Certified correlations of the spin-(½, 1, ½) Heisenberg isosceles triangular tube

Each cell n ∈ ℤ has spins aₙ, bₙ and cₙ of lengths ½, 1 and ½ (ħ = 1), and

H = Σₙ [aₙ·aₙ₊₁ + bₙ·bₙ₊₁ + cₙ·cₙ₊₁ + 0.5 (aₙ·bₙ + bₙ·cₙ) + 2 aₙ·cₙ].

Bound the mean of O = cₙ·aₙ₊₁, averaged over n, in every ground state, and then other correlations.

Bounds, including those on probabilities, are rounded outwards (lower ones down, upper ones up). Widths and probabilities come from the printed bounds.

The spectrum of O runs from −0.75 to 0.25. A matrix-product state of bond dimension χ = 48 has energy at most U = −3.1333 per cell. A ground state of H is a trial state for H + tΣₙO, so if that operator's energy is at least L(t), then t⟨O⟩ ≥ L(t) − U.

For t = 2, that operator is the sum of the translates of

K = a₂·a₃ + 0.5 b₁·b₂ + 0.5 b₂·b₃ + c₁·c₂ + 0.5 a₂·b₂ + 0.5 b₂·c₂ + 2 a₂·c₂ + c₁·a₂ + c₂·a₃.

The lowest sectors of K begin at −3.000 for total spin 0, −3.212 for 1 and −3 for 2. So ⟨O⟩ ≥ (−3.212 + 3.1333)/2 ≥ −0.040.

Averaged over translations, any state's density matrix on the consecutive sites b₁, c₁, a₂, b₂, c₂, a₃, b₃, c₃, a₄ (written b₁…a₄) has equal marginals on its first and last six spins. Minimizing the energy over all such matrices, at round values of t picked with hindsight from the optimization below, gives:

t | L(t) | ⟨O⟩
−20 | −8.051 | ≤ 0.246
−10 | −5.581 | ≤ 0.245
−5 | −4.371 | ≤ 0.248
1 | −3.093 | ≥ 0.040
2 | −3.162 | ≥ −0.015
5 | −5.326 | ≥ −0.439

With t optimized for each side, and shown rounded, the interval closes as follows. Each row rests on separate certificates, which are not printed. At infinite t, H drops out, which leaves a bound on O alone, such as an end of its spectrum. Widths are fractions of the operator's spectral range.

best cluster tried of each length, by L(0) | L(0) | best t (lower, upper) | ⟨O⟩ | width | time
a₁…c₂ | −4.032 | 1.959, −∞ | −0.270 to 0.25 | 52% | 0.09 s
b₁…b₃ | −3.534 | 1.801, −∞ | −0.007 to 0.25 | 26% | 0.1 s
a₁…b₃ | −3.302 | 1.64, −∞ | 0.061 to 0.25 | 19% | 0.2 s
b₁…a₄ | −3.262 | 1.52, −9.7 | 0.066 to 0.245 | 18% | 0.9 s

Without any U, b₁…a₄ allows −0.75 to 0.25; with U = −2.062 (χ = 1), −0.542 to 0.25; with U = −2.59 (χ = 2), −0.249 to 0.25; with U = −2.973 (χ = 4), −0.031 to 0.25; with U = −3.071 (χ = 8), 0.027 to 0.249.

The same method bounds other means. The last two columns, from the density matrix that gives L(0) and from the trial state, are uncertified.

operator | spectral range | proved on b₁…a₄ | width | at L(0) | trial state
aₙ·aₙ₊₁ | 1 | −0.422 to −0.081 | 34% | −0.271 | −0.232
bₙ·bₙ₊₁ | 3 | −1.501 to −1.364 | 4.6% | −1.495 | −1.398
aₙ·bₙ | 1.5 | −0.480 to 0.364 | 56% | −0.038 | −0.031
aₙ·cₙ | 1 | −0.735 to −0.342 | 39% | −0.592 | −0.621
cₙ·aₙ₊₁ | 1 | 0.066 to 0.245 | 18% | 0.188 | 0.171
bₙ·aₙ₊₁ | 1.5 | −0.408 to 0.370 | 52% | 0.028 | 0.024
cₙ·aₙ₊₂ | 1 | −0.341 to 0.163 | 50% | −0.139 | −0.073
aₙ·cₙ₊₁ | 1 | 0.062 to 0.25 | 19% | 0.201 | 0.171
bₙ·aₙ₊₂ | 1.5 | −0.440 to 0.382 | 55% | −0.019 | −0.016

These averages over n have consequences. The spins bₙ and bₙ₊₁ are entangled for at least some n, as −1.364 < −1, the limit for separable states. The spins aₙ and bₙ add up to ½ with mean probability 9.0 to 65.4%. The spins aₙ and cₙ are entangled for at least some n, as −0.342 < −0.25, and form a singlet with mean probability 59.2 to 98.5%. The signs of ⟨aₙ·bₙ⟩, ⟨bₙ·aₙ₊₁⟩, ⟨cₙ·aₙ₊₂⟩ and ⟨bₙ·aₙ₊₂⟩ stay open.